The monomer–dimer gas on the triangular lattice with two types of bond

The infinite triangular lattice has sites A, B and C in each cell (r₁,r₂). With a bare letter meaning cell 0, the bonds of type 1 are the translates of A–B, A–B(−1,0), A–B(0,−1), A–C, A–C(0,−1) and A–C(1,−1); those of type 2 are the translates of B–C, B–C(1,0) and B–C(1,−1). Dimers cover bonds, no two sharing a site, with activity 2z on type 1 and z on type 2, where z = 1. Bound the pressure p = lim (ln Z)/N per site.

Bounds are rounded outwards (lower ones down, upper ones up). Gaps and percentages come from the printed numbers.

By Heilmann–Lieb the matching polynomial's roots are real, with squares x ≤ 4×10 = 40, as a path continues along bonds of total weight at most 10. So p is the mean of g(x) = ½ ln(1 + x), whose derivatives alternate in sign. By Godsil, ⟨xᵏ⟩ counts closed walks of length 2k on the tree of self-avoiding paths, each outward step weighted by its activity over z.

From A, the paths of 1, 2, … steps weigh 12, 84, 720, 4992, 38400, and the closed walks of 2, 4, … steps 12, 12² + 6×2×7 = 228, 12³ + 2×12×84 + 6×2×7² + 720 = 5052, then 121092 and 3042012.
From B or C, the paths of 1, 2, … steps weigh 9, 84, 600, 4740, 33912, and the closed walks of 2, 4, … steps 9, 9² + 3×2×10 + 3×8 = 165, 9³ + 2×9×84 + 3×2×10² + 3×8² + 600 = 3633, then 86925 and 2181969.
With six rings of 3 bonds per cell, of total weight 24, the mean first departs from that on the tree of all non-reversing paths at k = 3: 4154 − 6×24/3 = 4106.

For k = 0, 1, …, the moments mₖ = ⟨xᵏ⟩ begin 1, 10, 186, 4106, 98314, 2468650, 63949590, 1693400474. The means of (40 − x)xᵏ begin 30, 214, 3334, 65926, 1463910, 34796410.

A Gauss, Radau or Lobatto rule replaces the spectrum by a few weighted nodes with the same moments up to order K, fixing none, one or both ends of x's range as nodes. The others are the roots of a polynomial that is orthogonal under the weight which vanishes at those ends. The rule integrates a Hermite interpolant of g, whose remainder has one sign, so rules with a node at 0 give lower bounds and the others upper bounds.
K = 1: Lobatto gives (3/4) g(0) + (1/4) g(40), so p ≥ 0.464.
   Gauss gives g(10), so p ≤ 1.199.
K = 2: Radau gives (43/93) g(0) + (50/93) g(93/5), so p ≥ 0.799.
   Radau gives (450/493) g(107/15) + (43/493) g(40) ≈ 0.957 + 0.162, so p ≤ 1.119.
K = 3: Lobatto gives 0.4066 g(0) + 0.5625 g(1667/107) + 0.03092 g(40) ≈ 0 + 0.790 + 0.057, so p ≥ 0.847.
   Gauss, from the roots of 43x² − 1123x + 3232, gives 0.6566 g(3.293) + 0.3434 g(22.82) ≈ 0.4783 + 0.5444, so p ≤ 1.023.
K = 4: Radau, from the roots of 202x² − 6857x + 44599, gives 0.3050 g(0) + 0.45704 g(8.7699) + 0.2380 g(25.18) ≈ 0 + 0.5209 + 0.3885, so p ≥ 0.909.
   Radau, from the roots of 3389x² − 79019x + 187038, gives 0.60424 g(2.6736) + 0.384646 g(20.6428) + 0.01111 g(40) ≈ 0.39311 + 0.59133 + 0.02063, so p ≤ 1.006.
K = 5: Lobatto, from the roots of 93519x² − 2921233x + 16701202, gives 0.2809 g(0) + 0.4395 g(7.535) + 0.2757 g(23.70) + 0.003866 g(40) ≈ 0 + 0.471 + 0.442 + 0.007, so p ≥ 0.920.
   Gauss, from the roots of 13601x³ − 563495x² + 5661606x − 7651696, gives 0.4812 g(1.595) + 0.34245 g(13.285) + 0.17638 g(26.550) ≈ 0.2294 + 0.4553 + 0.2924, so p ≤ 0.978.

Gaps are relative to the last row's midpoint, p ≈ 0.953, and K = 9 is skipped.
K | p ≥ | p ≤ | gap/p
6 | 0.938 | 0.972 | 3.6%
7 | 0.941 | 0.963 | 2.3%
8 | 0.947 | 0.961 | 1.5%
10 | 0.9512 | 0.9564 | 0.55%
11 | 0.9517 | 0.9550 | 0.35%
These rules and 11 exact moments took 2 s. The Mayer series begins 5 − 93/2 + 2053/3 − 49157/4 ≈ −11646, with growing terms. Over a range of z, K = 8 gives:
z | p ≥ | p ≤
1/4 | 0.50782 | 0.50834
1/2 | 0.7129 | 0.7163
1 | 0.947 | 0.961
2 | 1.203 | 1.237
4 | 1.471 | 1.540
10 | 1.836 | 1.968

The covered share of the sites is ρ = ⟨zx/(1 + zx)⟩. Its derivatives in x alternate too, and the rules without the top node are Padé approximants. These are the first few.
ρ ≤ 10z/(1 + 10z) ≤ 0.9091
ρ ≥ 50z/(5 + 93z) ≥ 0.5102
ρ ≤ (430z + 3232z²)/(43 + 1123z + 3232z²) ≤ 0.8327
ρ ≥ (2020z + 30998z²)/(202 + 6857z + 44599z²) ≥ 0.6391
ρ ≤ (136010z + 3105164z² + 7651696z³)/(13601 + 563495z + 5661606z² + 7651696z³) ≤ 0.7843
K = 11 gives 0.723 ≤ ρ ≤ 0.739. The Bethe approximation, which ignores rings, gives p ≈ 0.9577, and that lies 0.28% of p above the upper bound.